Choosing among the T1 and T2′ conditions

Example 1: the Zn⁻ ion (doublet), in 6-31G

The Zn⁻ ion. We keep 13 electrons in 18 localized ROHF/6-31G orbitals of the doublet, and freeze 18 core electrons. Filled in Hartree–Fock: 1 = dyz(Zn), 2 = d(Zn), 3 = dxy(Zn), 4 = dxz(Zn), 5 = d′(Zn), 6 = s(Zn). Half filled: 7 = px(Zn). Empty: 8 = py(Zn), 9 = pz(Zn). Outer (empty, and beyond the valence shells): 10–18 = s, px, py, pz, dxy, dyz, dz², dxz, dx²−y² on Zn.

H is the Hamiltonian in these orbitals, defined by its integrals rounded to doubles, and E₀ is its lowest doublet energy, in this finite basis and not the continuum. Energies are in millihartree, measured from the Hartree–Fock energy, rounded to −1777.42659 hartree. Hartree–Fock means the solution that our iterations reach, which need not be the lowest. Bounds are proved, rounding errors included, and other numbers are only computed. The bounds are rounded outwards, and the windows between them come from the printed numbers. A solve can stop short of its optimum, usually by under 0.1 millihartree, so two solves of the same program can differ slightly.

A lower bound L comes from a semidefinite program that writes H − L as a sum of squares, plus terms that vanish at this electron number and spin. The P, Q and G conditions supply the squares O†O in which O is a sum of terms a_p a_q (P), of terms a†_p a†_q (Q), or of terms a†_p a_q and a constant (G). The T2′ condition supplies (C + u)†(C + u) + (C + v)(C + v)†, whose three-body parts cancel. Here C is a sum of cubic terms a†_p a_q a_r, and u and v are sums of single annihilators. The T1 condition supplies C†C + CC† with C a sum of terms a_p a_q a_r. We take the state with S_z = S, and call cubic terms doublet or quartet as they change S_z by ½ or 3/2. The quartet part of T2′ has no u or v, so it is plain T2. The dual program minimizes the energy over one- and two-electron density matrices that give the vanishing terms a zero mean and no allowed square a negative one. No real state need have these relaxed density matrices. A square's mean is a quadratic form in its coefficients, so each condition says that this form's matrix has no negative eigenvalue. To write it, we normal-order the terms with respect to Hartree–Fock, and count distinct products of spin-orbital operators as orthonormal.

An upper bound comes from a trial state, for which we try two or more choices of orbitals and starting point, suggested by a rough solve with the whole T2′ doublet, and keep the most promising. Apart from the bound, we compute the state's second-order perturbation correction, from a random sample of its terms if there are too many to sum.

A selected-CI trial state of about 500,000 determinants in natural orbitals gives E₀ ≤ −191.5, and second-order perturbation theory would lower its energy by 0.02. P, Q and G give E₀ ≥ −219.1, so the window between the bounds is 27.6 wide.

P, Q, G and the whole T2′ doublet give E₀ ≥ −192.9, a window of 1.4. All of T1 and the T2 quartet add less than 0.1 to that.

In full, the cubic conditions have 5508 rows (T1 doublet), 1632 rows (T1 quartet), 17172 rows (T2′ doublet) and 5508 rows (T2 quartet), one for each independent cubic term. We now start again without them, and add only some at a time, chosen by where their three orbital indices lie. Each round tries several additions, and keeps the one that gains most per new row. We stop after nine rounds, or sooner if we have fewer than four additions to try, or if what is left to gain is under 3% of the rise from our first bound to the whole T2′ doublet's. The sets of orbitals are these.
set | what it holds | orbitals
occupied | the filled and half-filled orbitals | 1–7
valence | the valence orbitals | 1–9
empty | the empty orbitals | 8–18
correlated | the half-filled orbitals and those whose occupation changes most in the trial state | 6–9

Before trying a change, we find the lowest and the fifth-lowest eigenvalue of the enlarged matrix at the present relaxed density matrices, in thousandths. A negative eigenvalue is a violation, and any above −0.05 is shown as 0.

For each cubic condition we consider all its rows, those with a repeated index, and those with at least one, two or three indices in each set. A round's candidates are the ones that would add at least 20 rows and at least 25% to our cubic rows, with only one of each size for each condition. If there are more than nine, we make a quick estimate of the lowest eigenvalue with each, and try the six with the lowest ratio of that to √(new rows), and three others at random.

Round 1. We try 9 of the 54 candidates.
addition | new rows | lowest eigenvalue | fifth
(a) T1 doublet, all three indices in the empty set | 1210 | 0 | 0
(b) T2′ doublet, at least one index in the occupied set | 13300 | −30.6 | −7.0
(c) T2′ doublet, at least two indices in the valence set | 8586 | −24.6 | −7.1
(d) T2′ doublet, at least one index in the valence set | 15066 | −31.8 | −8.6
(e) T2′ doublet, all three indices in the empty set | 3872 | −1.1 | −0.9
(f) T2′ doublet, at least two indices in the correlated set | 2136 | −19.6 | −4.1
(g) T2′ doublet, at least one index in the correlated set | 9136 | −30.6 | −8.1
(h) T2′ doublet, a repeated index | 2484 | −18.9 | −3.7
(i) T2 quartet, all three indices in the empty set | 1210 | −1.0 | −0.1
Gains (here and below, from the unrounded bounds), largest first: (d) 25.9, (b) 24.6, (c) 20.8, (g) 12.3, (h) 2.5, (f) 1.9, (e) 0.15, (i) 0.07, (a) 0.01.
We add (c), which gives E₀ ≥ −198.3, a window of 6.8.

Round 2, with 8586 rows of T2′ doublet. We try 9 of the 19 candidates.
addition | new rows | lowest eigenvalue | fifth
(a) T1 doublet, at least two indices in the valence set | 2754 | −1.1 | −1.0
(b) T1 doublet, at least one index in the empty set | 5214 | −1.6 | −1.6
(c) T1 doublet, at least one index in the correlated set | 2960 | −1.4 | −1.3
(d) T2′ doublet, at least one index in the occupied set | 5040 | −4.4 | −2.2
(e) T2′ doublet, at least one index in the valence set | 6480 | −5.5 | −2.4
(f) T2′ doublet, all three indices in the empty set | 3546 | −3.0 | −2.1
(g) T2′ doublet, in full | 8586 | −6.0 | −3.0
(h) T2′ doublet, at least one index in the correlated set | 2880 | −5.0 | −2.3
(i) T2 quartet, in full | 5508 | −1.6 | −0.9
Gains, largest first: (g) 5.4, (e) 5.0, (d) 4.4, (h) 3.6, (f) 3.2, (i) 1.1, (b) 0.77, (c) 0.17, (a) 0.07.
We add (h), which gives E₀ ≥ −194.7, a window of 3.2.

Round 3, with 11466 rows of T2′ doublet. We try 9 of the 14 candidates.
addition | new rows | lowest eigenvalue | fifth
(a) T1 doublet, at least one index in the occupied set | 4298 | −0.3 | −0.3
(b) T1 doublet, at least one index in the valence set | 4860 | −0.3 | −0.3
(c) T1 doublet, at least two indices in the empty set | 3674 | −0.2 | −0.1
(d) T1 doublet, at least one index in the empty set | 5214 | −0.3 | −0.3
(e) T1 doublet, at least one index in the correlated set | 2960 | −0.1 | 0
(f) T2′ doublet, at least one index in the valence set | 3600 | −0.9 | −0.7
(g) T2′ doublet, in full | 5706 | −1.1 | −0.9
(h) T2 quartet, at least two indices in the empty set | 3674 | −0.1 | 0
(i) T2 quartet, at least one index in the correlated set | 2960 | −0.2 | −0.1
Gains, largest first: (g) 1.8, (f) 1.4, (d) 0.22, (b) 0.13, (a) 0.11, (c) 0.02, (e) 0.00, (h) 0.00, (i) 0.00.
We add (f), which gives E₀ ≥ −193.3, a window of 1.8.

Example 2: BeP at 3.80 Å (doublet), in 6-31G

The definitions and methods carry over from above, with every symbol now referring to this example.

BeP, with its nuclei 3.80 Å apart along z. We keep 7 electrons in 16 localized ROHF/6-31G orbitals of the doublet, and freeze 12 core electrons. Filled in Hartree–Fock: 1 = s(Be), 2 = s(P), 3 = px(P). Half filled: 4 = py(P). Empty: 5 = py(Be), 6 = px(Be), 7 = pz(Be), 8 = pz(P). Outer (empty, and beyond the valence shells): 9–12 = s, px, py, pz on Be; 13–16 = s, px, py, pz on P.

Energies are in millihartree, measured from the Hartree–Fock energy, rounded to −355.16509 hartree.

A selected-CI trial state of about 20,000 determinants in localized orbitals gives E₀ ≤ −87.2, and second-order perturbation theory would lower its energy by 0.01. P, Q and G give E₀ ≥ −107.0, so the window between the bounds is 19.8 wide.

P, Q, G and the whole T2′ doublet give E₀ ≥ −89.3, a window of 2.1. All of T1 and the T2 quartet add less than 0.1 to that.

In full, the cubic conditions have 3840 rows (T1 doublet), 1120 rows (T1 quartet), 12032 rows (T2′ doublet) and 3840 rows (T2 quartet), one for each independent cubic term. The sets of orbitals are these.
set | what it holds | orbitals
occupied | the filled and half-filled orbitals | 1–4
empty | the empty orbitals | 5–16
valence | the valence orbitals | 1–8
correlated | the half-filled orbitals and those whose occupation changes most in the trial state | 3, 4, 8

Round 1. We try 9 of the 51 candidates.
addition | new rows | lowest eigenvalue | fifth
(a) T1 doublet, all three indices in the valence set | 448 | −17.9 | −12.6
(b) T1 doublet, at least two indices in the correlated set | 330 | −6.2 | −2.7
(c) T1 doublet, a repeated index | 480 | −14.6 | −4.5
(d) T1 quartet, at least one index in the valence set | 1008 | −2.9 | −1.1
(e) T2′ doublet, all three indices in the valence set | 1472 | −52.3 | −26.0
(f) T2′ doublet, at least two indices in the valence set | 6016 | −56.0 | −28.4
(g) T2′ doublet, a repeated index | 1952 | −42.0 | −17.4
(h) T2 quartet, all three indices in the valence set | 448 | −18.2 | −15.7
(i) T2 quartet, in full | 3840 | −18.3 | −17.0
Gains (here and below, from the unrounded bounds), largest first: (f) 14.5, (g) 5.7, (e) 5.3, (i) 4.5, (h) 1.3, (a) 0.99, (c) 0.35, (b) 0.09, (d) 0.04.
We add (e), which gives E₀ ≥ −101.7, a window of 14.5.

Round 2, with 1472 rows of T2′ doublet. We try 9 of the 40 candidates.
addition | new rows | lowest eigenvalue | fifth
(a) T1 doublet, at least one index in the occupied set | 2256 | −8.8 | −0.7
(b) T1 doublet, all three indices in the empty set | 1584 | 0 | 0
(c) T1 doublet, all three indices in the valence set | 448 | −7.0 | −6.8
(d) T1 doublet, at least two indices in the valence set | 1920 | −8.8 | −8.4
(e) T1 doublet, at least one index in the correlated set | 1812 | −9.1 | −0.4
(f) T1 doublet, a repeated index | 480 | −7.4 | −6.6
(g) T1 quartet, in full | 1120 | −0.5 | 0
(h) T2′ doublet, at least two indices in the correlated set | 624 | −6.6 | −2.4
(i) T2 quartet, at least one index in the empty set | 3792 | −4.7 | −2.8
Gains, largest first: (i) 2.1, (h) 1.3, (d) 0.25, (f) 0.13, (c) 0.12, (a) 0.08, (e) 0.07, (b) 0.00, (g) 0.00.
We add (h), which gives E₀ ≥ −100.4, a window of 13.2.

Round 3, with 2096 rows of T2′ doublet. We try 9 of the 34 candidates.
addition | new rows | lowest eigenvalue | fifth
(a) T1 doublet, at least two indices in the empty set | 3264 | −0.4 | 0
(b) T1 doublet, at least one index in the empty set | 3792 | −9.2 | −9.1
(c) T1 doublet, at least two indices in the valence set | 1920 | −8.2 | −8.1
(d) T1 doublet, at least one index in the valence set | 3392 | −9.2 | −9.2
(e) T2′ doublet, at least two indices in the occupied set | 848 | −5.2 | −3.7
(f) T2′ doublet, at least one index in the occupied set | 5136 | −11.6 | −6.4
(g) T2′ doublet, at least one index in the correlated set | 3864 | −11.1 | −5.1
(h) T2 quartet, at least two indices in the occupied set | 576 | −3.7 | −0.4
(i) T2 quartet, in full | 3840 | −5.0 | −2.2
Gains, largest first: (f) 9.9, (g) 7.7, (e) 4.7, (i) 2.2, (b) 1.4, (d) 0.86, (h) 0.46, (c) 0.23, (a) 0.01.
We add (e), which gives E₀ ≥ −95.7, a window of 8.5.

Round 4, with 2944 rows of T2′ doublet. We try 9 of the 27 candidates.
addition | new rows | lowest eigenvalue | fifth
(a) T1 doublet, at least one index in the empty set | 3792 | −8.7 | −8.5
(b) T1 doublet, at least two indices in the valence set | 1920 | −7.9 | −7.6
(c) T1 doublet, at least one index in the valence set | 3392 | −8.7 | −8.5
(d) T1 doublet, in full | 3840 | −8.8 | −8.5
(e) T2′ doublet, at least two indices in the valence set | 3072 | −4.9 | −1.9
(f) T2′ doublet, at least one index in the correlated set | 3288 | −6.0 | −3.4
(g) T2′ doublet, a repeated index | 1168 | −2.5 | −1.9
(h) T2 quartet, at least two indices in the empty set | 3264 | −1.3 | −1.3
(i) T2 quartet, at least two indices in the valence set | 1920 | −1.7 | −1.2
Gains, largest first: (f) 4.6, (e) 3.2, (g) 2.8, (d) 0.95, (a) 0.91, (c) 0.59, (h) 0.43, (i) 0.29, (b) 0.18.
We add (g), which gives E₀ ≥ −93.0, a window of 5.8.

Round 5, with 4112 rows of T2′ doublet. We try 9 of the 24 candidates.
addition | new rows | lowest eigenvalue | fifth
(a) T1 doublet, at least one index in the occupied set | 2256 | −3.8 | 0
(b) T1 doublet, at least one index in the empty set | 3792 | −7.8 | −7.2
(c) T1 doublet, at least two indices in the valence set | 1920 | −7.2 | −6.5
(d) T1 doublet, at least one index in the valence set | 3392 | −7.8 | −7.2
(e) T1 doublet, at least one index in the correlated set | 1812 | −3.9 | 0
(f) T1 doublet, in full | 3840 | −7.8 | −7.2
(g) T1 quartet, at least one index in the empty set | 1112 | 0 | 0
(h) T2′ doublet, all three indices in the empty set | 3888 | −1.3 | −0.4
(i) T2 quartet, at least one index in the empty set | 3792 | −1.0 | −0.8
Gains, largest first: (h) 0.93, (f) 0.33, (b) 0.32, (d) 0.23, (i) 0.14, (c) 0.12, (a) 0.01, (e) 0.01, (g) 0.00.
We add (h), which gives E₀ ≥ −92.0, a window of 4.8.

Round 6, with 8000 rows of T2′ doublet. We try 9 of the 13 candidates.
addition | new rows | lowest eigenvalue | fifth
(a) T1 doublet, at least one index in the occupied set | 2256 | −2.5 | 0
(b) T1 doublet, at least one index in the empty set | 3792 | −7.1 | −6.2
(c) T1 doublet, at least one index in the valence set | 3392 | −7.1 | −6.2
(d) T1 doublet, in full | 3840 | −7.1 | −6.2
(e) T2′ doublet, at least two indices in the valence set | 2016 | −1.8 | −1.1
(f) T2′ doublet, at least one index in the correlated set | 2160 | −2.4 | −1.1
(g) T2 quartet, at least one index in the occupied set | 2256 | −0.7 | −0.3
(h) T2 quartet, at least two indices in the empty set | 3264 | −0.7 | −0.6
(i) T2 quartet, in full | 3840 | −0.9 | −0.8
Gains, largest first: (f) 2.1, (e) 1.9, (d) 0.25, (b) 0.24, (c) 0.19, (i) 0.10, (g) 0.04, (h) 0.01, (a) 0.00.
We add (f), which gives E₀ ≥ −90.0, a window of 2.8.

Round 7, with 10160 rows of T2′ doublet.
addition | new rows | lowest eigenvalue | fifth
(a) T1 doublet, at least two indices in the empty set | 3264 | 0 | 0
(b) T1 doublet, at least one index in the empty set | 3792 | −6.2 | −5.6
(c) T1 doublet, at least one index in the valence set | 3392 | −6.2 | −5.6
(d) T1 doublet, in full | 3840 | −6.2 | −5.6
(e) T2 quartet, at least two indices in the empty set | 3264 | −0.6 | −0.4
(f) T2 quartet, at least one index in the empty set | 3792 | −0.8 | −0.7
(g) T2 quartet, at least one index in the valence set | 3392 | −0.8 | −0.7
(h) T2 quartet, in full | 3840 | −0.8 | −0.7
Gains, largest first: (d) 0.11, (c) 0.10, (b) 0.10, (f) 0.01, (g) 0.01, (h) 0.01, (a) 0.00, (e) 0.00.
We add (c), which gives E₀ ≥ −89.9, a window of 2.7.

Example 3: NaC⁻ at 4.20 Å (triplet), in 3-21G

The definitions and methods carry over from above, with every symbol now referring to this example.

NaC⁻, with its nuclei 4.20 Å apart along z. We keep 6 electrons in 16 localized ROHF/3-21G orbitals of the triplet, and freeze 12 core electrons. Filled in Hartree–Fock: 1 = s(Na), 2 = s(C). Half filled: 3 = px(C), 4 = py(C). Empty: 5 = px(Na), 6 = py(Na), 7 = pz(Na), 8 = pz(C). Outer (empty, and beyond the valence shells): 9–12 = s, px, py, pz on Na; 13–16 = s, px, py, pz on C.

H is the Hamiltonian in these orbitals, defined by its integrals rounded to doubles, and E₀ is its lowest triplet energy, in this finite basis and not the continuum. Energies are in millihartree, measured from the Hartree–Fock energy, rounded to −198.32564 hartree.

A selected-CI trial state of about 20,000 determinants in localized orbitals gives E₀ ≤ −72.4, and second-order perturbation theory would lower its energy by less than 0.01. P, Q and G give E₀ ≥ −98.0, so the window between the bounds is 25.6 wide.

P, Q, G and the whole T2′ doublet give E₀ ≥ −81.3, a window of 8.9. With all of T1 and the T2 quartet as well, E₀ ≥ −78.9, a window of 6.5.

In full, the cubic conditions have 3840 rows (T1 doublet), 1120 rows (T1 quartet), 12032 rows (T2′ doublet) and 3840 rows (T2 quartet), one for each independent cubic term. The sets of orbitals are these.
set | what it holds | orbitals
occupied | the filled and half-filled orbitals | 1–4
valence | the valence orbitals | 1–8
Na | the orbitals that involve Na | 1, 5–7, 9–12
correlated | the half-filled orbitals and those whose occupation changes most in the trial state | 1–4, 7, 8

Round 1. We try 9 of the 42 candidates.
addition | new rows | lowest eigenvalue | fifth
(a) T1 doublet, all three indices in the occupied set | 48 | −7.8 | −4.4
(b) T1 doublet, all three indices in the correlated set | 180 | −14.0 | −9.5
(c) T1 quartet, all three indices in the correlated set | 40 | −7.2 | 0
(d) T2′ doublet, at least one index in the occupied set | 6992 | −35.4 | −23.8
(e) T2 quartet, all three indices in the occupied set | 48 | −17.8 | 0
(f) T2 quartet, at least two indices in the occupied set | 576 | −25.4 | −11.9
(g) T2 quartet, all three indices in the correlated set | 180 | −24.2 | −12.2
(h) T2 quartet, at least two indices in the correlated set | 1200 | −28.3 | −15.6
(i) T2 quartet, a repeated index | 480 | −21.7 | −1.4
Gains (here and below, from the unrounded bounds), largest first: (d) 14.6, (h) 4.2, (f) 2.0, (b) 1.9, (g) 1.7, (i) 1.2, (e) 0.61, (a) 0.24, (c) 0.04.
We add (e), which gives E₀ ≥ −97.4, a window of 25.0.

Round 2, with 48 rows of T2 quartet. We try 9 of the 44 candidates.
addition | new rows | lowest eigenvalue | fifth
(a) T1 doublet, all three indices in the occupied set | 48 | −7.1 | −3.5
(b) T1 doublet, all three indices in the correlated set | 180 | −13.5 | −9.2
(c) T1 doublet, a repeated index | 480 | −8.9 | −5.9
(d) T1 quartet, at least one index in the correlated set | 880 | −8.8 | −1.4
(e) T2′ doublet, all three indices in the correlated set | 612 | −18.4 | −13.7
(f) T2 quartet, at least two indices in the occupied set | 528 | −16.7 | −10.1
(g) T2 quartet, all three indices in the valence set | 400 | −19.8 | −13.3
(h) T2 quartet, all three indices in the correlated set | 132 | −14.0 | −10.2
(i) T2 quartet, at least two indices in the correlated set | 1152 | −21.2 | −14.0
Gains, largest first: (i) 3.5, (e) 3.3, (g) 2.6, (b) 1.7, (f) 1.4, (h) 1.1, (c) 0.41, (a) 0.17, (d) 0.09.
We add (b), which gives E₀ ≥ −95.7, a window of 23.3.

Round 3, with 48 rows of T2 quartet and 180 rows of T1 doublet. We try 9 of the 44 candidates.
addition | new rows | lowest eigenvalue | fifth
(a) T1 doublet, all three indices in the valence set | 268 | −21.1 | −4.4
(b) T1 doublet, all three indices in the Na set | 444 | −14.1 | −0.1
(c) T1 doublet, a repeated index | 420 | −12.4 | −1.1
(d) T1 quartet, at least one index in the occupied set | 680 | −3.5 | 0
(e) T1 quartet, at least one index in the Na set | 1008 | −3.9 | −0.3
(f) T2 quartet, at least two indices in the occupied set | 528 | −14.1 | −7.7
(g) T2 quartet, at least one index in the occupied set | 2208 | −17.1 | −12.9
(h) T2 quartet, all three indices in the valence set | 400 | −15.5 | −12.2
(i) T2 quartet, all three indices in the correlated set | 132 | −10.7 | −8.3
Gains, largest first: (g) 2.9, (h) 1.7, (f) 1.1, (a) 0.92, (i) 0.75, (c) 0.31, (b) 0.13, (e) 0.02, (d) 0.01.
We add (i), which gives E₀ ≥ −95.0, a window of 22.6.

Round 4, with 180 rows of T2 quartet and 180 rows of T1 doublet. We try 9 of the 43 candidates.
addition | new rows | lowest eigenvalue | fifth
(a) T1 doublet, all three indices in the valence set | 268 | −20.6 | −3.7
(b) T1 doublet, at least two indices in the valence set | 1740 | −24.6 | −5.7
(c) T1 doublet, at least two indices in the Na set | 1876 | −24.5 | −1.1
(d) T1 doublet, at least one index in the Na set | 3260 | −25.5 | −5.4
(e) T1 quartet, at least two indices in the occupied set | 152 | 0 | 0
(f) T2′ doublet, all three indices in the correlated set | 612 | −14.5 | −9.4
(g) T2 quartet, at least two indices in the occupied set | 440 | −12.8 | −7.7
(h) T2 quartet, all three indices in the valence set | 268 | −13.5 | −12.0
(i) T2 quartet, at least one index in the correlated set | 2760 | −14.6 | −13.4
Gains, largest first: (i) 3.1, (f) 2.1, (b) 1.8, (d) 1.4, (h) 0.96, (a) 0.80, (g) 0.80, (c) 0.52, (e) 0.00.
We add (h), which gives E₀ ≥ −94.0, a window of 21.6.

Round 5, with 448 rows of T2 quartet and 180 rows of T1 doublet. We try 9 of the 40 candidates.
addition | new rows | lowest eigenvalue | fifth
(a) T1 doublet, all three indices in the valence set | 268 | −12.0 | −2.5
(b) T1 doublet, at least two indices in the valence set | 1740 | −16.9 | −4.0
(c) T1 doublet, at least two indices in the Na set | 1876 | −17.0 | −1.0
(d) T1 quartet, at least two indices in the Na set | 560 | 0 | 0
(e) T2′ doublet, all three indices in the occupied set | 176 | −6.6 | −5.5
(f) T2′ doublet, at least two indices in the occupied set | 1856 | −11.1 | −8.7
(g) T2′ doublet, at least one index in the occupied set | 6992 | −27.0 | −14.6
(h) T2′ doublet, all three indices in the correlated set | 612 | −13.1 | −8.1
(i) T2′ doublet, a repeated index | 1952 | −12.9 | −9.3
Gains, largest first: (g) 12.0, (i) 2.9, (f) 2.5, (h) 2.0, (b) 1.3, (a) 0.49, (e) 0.42, (c) 0.33, (d) 0.01.
We add (h), which gives E₀ ≥ −92.0, a window of 19.6.

Round 6, with 448 rows of T2 quartet, 180 rows of T1 doublet and 612 rows of T2′ doublet. We try 9 of the 40 candidates.
addition | new rows | lowest eigenvalue | fifth
(a) T1 doublet, at least two indices in the valence set | 1740 | −12.3 | −4.0
(b) T1 doublet, at least two indices in the Na set | 1876 | −12.5 | −0.6
(c) T1 quartet, at least one index in the occupied set | 680 | 0 | 0
(d) T2′ doublet, at least two indices in the occupied set | 1400 | −6.8 | −3.6
(e) T2′ doublet, at least one index in the occupied set | 6400 | −19.9 | −10.5
(f) T2′ doublet, all three indices in the valence set | 860 | −15.3 | −8.8
(g) T2′ doublet, at least two indices in the valence set | 5404 | −19.9 | −12.5
(h) T2′ doublet, all three indices in the Na set | 1452 | −9.7 | −1.6
(i) T2 quartet, at least one index in the correlated set | 2496 | −4.1 | −2.9
Gains, largest first: (e) 10.5, (g) 9.1, (f) 1.9, (d) 1.9, (i) 1.5, (h) 1.1, (a) 0.92, (b) 0.21, (c) 0.00.
We add (f), which gives E₀ ≥ −90.2, a window of 17.8.

Round 7, with 448 rows of T2 quartet, 180 rows of T1 doublet and 1472 rows of T2′ doublet. We try 9 of the 32 candidates.
addition | new rows | lowest eigenvalue | fifth
(a) T1 doublet, at least two indices in the valence set | 1740 | −8.2 | −2.9
(b) T1 doublet, at least one index in the valence set | 3212 | −9.4 | −4.3
(c) T1 doublet, at least two indices in the Na set | 1876 | −8.9 | −0.4
(d) T1 doublet, at least one index in the Na set | 3260 | −9.5 | −2.6
(e) T1 doublet, in full | 3660 | −9.5 | −4.4
(f) T1 quartet, at least one index in the occupied set | 680 | 0 | 0
(g) T2′ doublet, at least one index in the valence set | 9088 | −11.6 | −7.0
(h) T2′ doublet, at least one index in the correlated set | 7680 | −11.6 | −6.9
(i) T2 quartet, at least two indices in the Na set | 1696 | −3.6 | −1.9
Gains, largest first: (g) 10.4, (h) 10.3, (e) 1.8, (b) 1.4, (a) 0.63, (d) 0.45, (i) 0.30, (c) 0.10, (f) 0.01.
We add (h), which gives E₀ ≥ −79.8, a window of 7.4.

Round 8, with 448 rows of T2 quartet, 180 rows of T1 doublet and 9152 rows of T2′ doublet. We try 9 of the 10 candidates.
addition | new rows | lowest eigenvalue | fifth
(a) T1 doublet, at least one index in the valence set | 3212 | −6.6 | −2.3
(b) T1 doublet, at least one index in the Na set | 3260 | −6.6 | −1.6
(c) T1 doublet, at least one index in the correlated set | 2760 | −2.9 | −2.2
(d) T1 doublet, in full | 3660 | −6.6 | −2.3
(e) T2′ doublet, in full | 2880 | −0.2 | −0.2
(f) T2 quartet, at least one index in the valence set | 2944 | −1.8 | −1.3
(g) T2 quartet, at least one index in the Na set | 2992 | −1.7 | −1.3
(h) T2 quartet, at least one index in the correlated set | 2496 | −1.8 | −1.3
(i) T2 quartet, in full | 3392 | −1.8 | −1.4
Gains, largest first: (d) 0.40, (a) 0.38, (c) 0.31, (f) 0.27, (i) 0.27, (h) 0.26, (g) 0.25, (b) 0.21, (e) 0.19.
We add (a), which gives E₀ ≥ −79.4, a window of 7.0.